Building the Kantorovich potential of four electrons on 8 sites of a square lattice

A finite lattice model has four electrons, at most one per site. The sites are A (1,0), B (2,0), C (0,1), D (1,1), E (2,1), F (0,2), G (1,2), H (2,2):

    A B
  C D E
  F G H

The screened pair energy 100 exp(−r/5)/r is rounded to w = 82, 53, 34, 29, 20 at squared distances r² = 1, 2, 4, 5, 8. The mean occupations are ρ = A 0.5, B 0.3, C 0.8, D 0.5, E 0.3, F 0.8, G 0.5, H 0.3. A plan is a mixture of configurations (lists of occupied sites) with these means, and V is the least mean repulsion of any plan. No quantum state with these occupations has less.

The pair energies are
   B  C  D  E  F  G  H
A 82 53 82 53 29 34 29
B    29 53 82 20 29 34
C       82 34 82 53 29
D          82 53 82 53
E             29 53 82
F                82 34
G                   82

Given any potential u on the sites, call a configuration's repulsion minus its sum of u its net energy. If c is the lowest of the 70 net energies, averaging gives V ≥ c + Σ u_i ρ_i. Start from the potential of ρ less the one unit of charge nearest the site (its own first), rounded: u = A 132, B 99, C 171, D 205, E 136, F 156, G 174, H 110. The lowest is ACEG, with c = 280 − 132 − 171 − 136 − 174 = −333, so V ≥ −333 + 620.6 = 287.6.

If every lowest configuration has at most k electrons in a set S, but ρ(S) > k, raising u on S by δ gains δ(ρ(S) − k), until a fuller configuration ties. Each step scans many sets for an S with a large gain. It lists the configurations that are lowest, then one that ties with them soonest and its present net energy.
1. S = CDF has ρ = 2.1 but gets 1 from ACEG. ADFH has 2 there, at 280 − 132 − 205 − 156 − 110 = −323, so δ = 10. Now u = (132, 99, 181, 215, 136, 166, 174, 110), c = −343, V ≥ 298.6.
2. S = FG has ρ = 1.3 but gets 1 from ACEG, ADFH, BDFH. BDFG has 2 there, at 319 − 99 − 215 − 166 − 174 = −335, so δ = 8. Now u = (132, 99, 181, 215, 136, 174, 182, 110), c = −351, V ≥ 301.
3. S = ABCFGH has ρ = 3.2 but gets 3 from ACEG, ADFH, BDFG, BDFH. ACFH has 4 there, at 256 − 132 − 181 − 174 − 110 = −341, so δ = 10. Now u = (142, 109, 191, 215, 136, 184, 192, 120), c = −381, V ≥ 303.
4. S = CDEFGH has ρ = 3.2 but gets 3 from ACEG, ACFH, ADFH, BCFG, BDFG, BDFH. CDFH has 4 there, at 333 − 191 − 215 − 184 − 120 = −377, so δ = 4. Now u = (142, 109, 195, 219, 140, 188, 196, 124), c = −393, V ≥ 303.8.
5. S = EF has ρ = 1.1 but gets 1 from ACEG, ACFH, ADFH, BCFG, BDFG, BDFH, CDFH. AEFG has 2 there, at 280 − 142 − 140 − 188 − 196 = −386, so δ = 7. Now u = (142, 109, 195, 219, 147, 195, 196, 124), c = −400, V ≥ 304.5.
6. S = ACDFG has ρ = 3.1 but gets at most 3 from ACEG, ACFH, ADFH, AEFG, BCFG, BDFG, BDFH, CDFH, CEFG. ACFG has 4 there, at 333 − 142 − 195 − 195 − 196 = −395, so δ = 5. Now u = (147, 109, 200, 224, 147, 200, 201, 124), c = −415, V ≥ 305.
7. S = ABCDEF has ρ = 3.2 but gets 3 from ACEG, ACFG, ACFH, ADFH, AEFG, BCFG, BDFG, CDFH, CEFG. ACEF has 4 there, at 280 − 147 − 200 − 147 − 200 = −414, so δ = 1. Now u = (148, 110, 201, 225, 148, 201, 201, 124), c = −418, V ≥ 305.2.

The lowest configurations can now be mixed into ρ, and such a plan attains the bound:
probability | configuration | repulsion | sum of u
0.2 | ACEG | 53 + 53 + 34 + 34 + 53 + 53 = 280 | 698
0.2 | ADFH | 82 + 29 + 29 + 53 + 53 + 34 = 280 | 698
0.2 | BCDF | 29 + 53 + 20 + 82 + 82 + 53 = 319 | 737
0.1 | ACFG | 53 + 29 + 34 + 82 + 53 + 82 = 333 | 751
0.1 | BCFG | 29 + 20 + 29 + 82 + 53 + 82 = 295 | 713
0.1 | CDFH | 82 + 82 + 29 + 53 + 53 + 34 = 333 | 751
0.1 | CEFG | 34 + 82 + 53 + 29 + 53 + 82 = 333 | 751
Hence V = 0.2·280 + 0.2·280 + 0.2·319 + 0.1·333 + 0.1·295 + 0.1·333 + 0.1·333 = 305.2, which is 74.8 below the mean field, Σ_{i<j} w_ij ρ_i ρ_j = 380. Relative to that 74.8, the gap was 24% initially, 5.6% after step 2, 1.9% after step 4 and 0.27% after step 6.

An error in the potential leaves the bound valid, at this price:
change | a lowest configuration | change in c | change in Σ u_i ρ_i | loss
u_C + 5 | ACEF | −5 | 4 | 1
u_C − 5 | ADFH | 0 | −4 | 4
u_A + 5 | ACEF | −5 | 2.5 | 2.5
u_A − 5 | BCDF | 0 | −2.5 | 2.5
u_G + 5 | ACEG | −5 | 2.5 | 2.5
u_G − 5 | ACEF | 0 | −2.5 | 2.5
u_E + 5 | ACEF | −5 | 1.5 | 3.5
u_E − 5 | ACFG | 0 | −1.5 | 1.5